Density-matrix conditions for a square pyramid in the Hubbard model

The five sites have one orbital each, and the eight bonds are 1–2–3–4–5, 1–4, 1–5, 2–5 and 3–5. The Hamiltonian is H = −t Σ hᵢⱼ + U Σ nᵢ↑nᵢ↓, where hᵢⱼ = Σσ (c†ᵢσ cⱼσ + h.c.) hops along a bond. Here t = 1 and U = 2, so energies are in units of t.

We bound E₀, the lowest energy of this finite lattice model with four electrons and any spin, by minimizing ⟨H⟩ under conditions that every two-electron density matrix obeys. The dual solutions are verified in interval arithmetic.

Bounds are rounded outwards (lower ones down, upper ones up). Gaps, gains and their percentages come from the printed numbers.

The one-electron levels are −3.236, 0 (twice), 1.236 and 2, so four free electrons leave an open shell, with two in the two orbitals at 0. The best determinant found, which breaks spin symmetry with |n↑ − n↓| up to 0.57, gives E₀ ≤ −5.4165 and a numerical eigenvector of spin 0 over 100 determinants gives E₀ ≤ −5.5473, a correlation energy of 0.1308.

Averaged over spin rotations and the eight permutations of the sites that preserve H, the one- and two-electron density matrices have 44 distinct entries, which fix ⟨H⟩ and are tied by ⟨Σnᵢ⟩ = 4 and ⟨c†c(Σnᵢ − 4)⟩ = 0. Condition D asks for ⟨A†A⟩ ≥ 0 for every combination A of products cc, which gives blocks of 15 singlet and 10 triplet pairs. Alone, it lets all 6 electron pairs take the ground state of two electrons with the one-body terms divided by 3. That energy is at least −1.9102 for a singlet and −1.0787 for a triplet, so E₀ ≥ 6×(−1.9102) = −11.4612. This puts 3.84 electrons in one orbital.

Q does the same for c†c†, and G for c†c less a constant, with 25 charge and 25 spin operators. T1 and T2 ask for ⟨A†A + AA†⟩ ≥ 0 with A made of ccc or of c†cc, in which three-electron terms cancel; T2 has 125 spin-½ and 50 spin-3/2 operators. Symmetry splits the blocks further.

conditions | largest block | seconds | E₀ ≥ | gap/correlation energy
DQ | 6 | 0.04 | −5.778 | 176%
DG | 7 | 0.06 | −5.6004 | 41%
DQG | 7 | 0.06 | −5.5979 | 39%
DQG + T1 | 10 | 0.08 | −5.5646 | 13%
DQG + T2 terms within a bond | 14 | 0.08 | −5.5969 | 38%
DQG + T2 terms on any two sites | 17 | 0.08 | −5.5960 | 37%
DQG + T1 + T2 | 32 | 0.2 | −5.5500 | 2.1%

The optima found violate the missing conditions by these lowest eigenvalues, for A with a unit vector of coefficients over distinct products of spin orbitals.

optimum | Q (singlet, triplet) | G (charge, spin) | T1 (spin ½, 3/2) | T2 (spin ½, 3/2)
D | −0.94, −0.94 | −0.18, −3.8 | −0.97, −0.97 | −3.8, −3.8
DQ | imposed | −0.11, −0.028 | −0.063, −0.020 | −0.11, −0.062
DG | −0.014, ≥ 0 | imposed | −0.019, −0.0032 | −0.029, −0.013
DQG | imposed | imposed | −0.0067, −0.0044 | −0.012, −0.013
DQG + T1 | imposed | imposed | imposed | −0.0036, −0.0053

A most violated T2 operator at the DQG optimum has 0%, 46% and 54% of its weight on one, two and three sites. Of the 0.0479 that T1 and T2 gain together, T1 alone brings 70% and T2 within bonds 2%. Taking one block out of DQG lowers its unrounded bound by 0.111 for G's spin block, 0.070 for D's singlets, 0.020 for G's charge block, 0.007 for D's triplets and 0.002 for Q's singlets, and by under 0.001 for Q's triplets. Some of the uncertified optimal moments compare with the symmetry-averaged trial state's as follows.

moment | DQ | DQG | all five | trial state
⟨n₁⟩ | 0.847 | 0.851 | 0.853 | 0.854
⟨n₅⟩ | 0.613 | 0.595 | 0.588 | 0.584
⟨n₁↑n₁↓⟩ | 0.045 | 0.069 | 0.077 | 0.078
⟨n₅↑n₅↓⟩ | 0.035 | 0.055 | 0.062 | 0.063
⟨h₁₂⟩ | 0.674 | 0.678 | 0.680 | 0.680
⟨h₁₅⟩ | 0.879 | 0.887 | 0.892 | 0.893
⟨S₁·S₂⟩ | −0.157 | −0.192 | −0.252 | −0.276
⟨S₁·S₅⟩ | −0.149 | −0.103 | −0.089 | −0.086
natural occupation 1 | 1.961 | 1.963 | 1.966 | 1.966
natural occupation 2 | 0.980 | 0.993 | 0.998 | 1.000
natural occupation 3 | 0.980 | 0.993 | 0.998 | 1.000
natural occupation 4 | 0.039 | 0.031 | 0.028 | 0.028

As U varies, the first three rungs give these lower bounds.

U | best determinant | trial spin | E₀ ≤ | DQ | DG | DQG | last gap/correlation energy
−4 | −11.247 | 0 | −11.744 | −25.335 | −11.817 | −11.817 | 15%
1 | −5.923 | 0 | −5.961 | −6.044 | −5.977 | −5.977 | 42%
2 | −5.4165 | 0 | −5.5473 | −5.778 | −5.6004 | −5.5979 | 39%
4 | −4.548 | 0 | −4.927 | −5.462 | −5.083 | −5.073 | 39%
8 | −3.401 | 0 | −4.184 | −5.171 | −4.550 | −4.524 | 43%
16 | −2.613 | 0 | −3.526 | −4.958 | −4.162 | −4.134 | 67%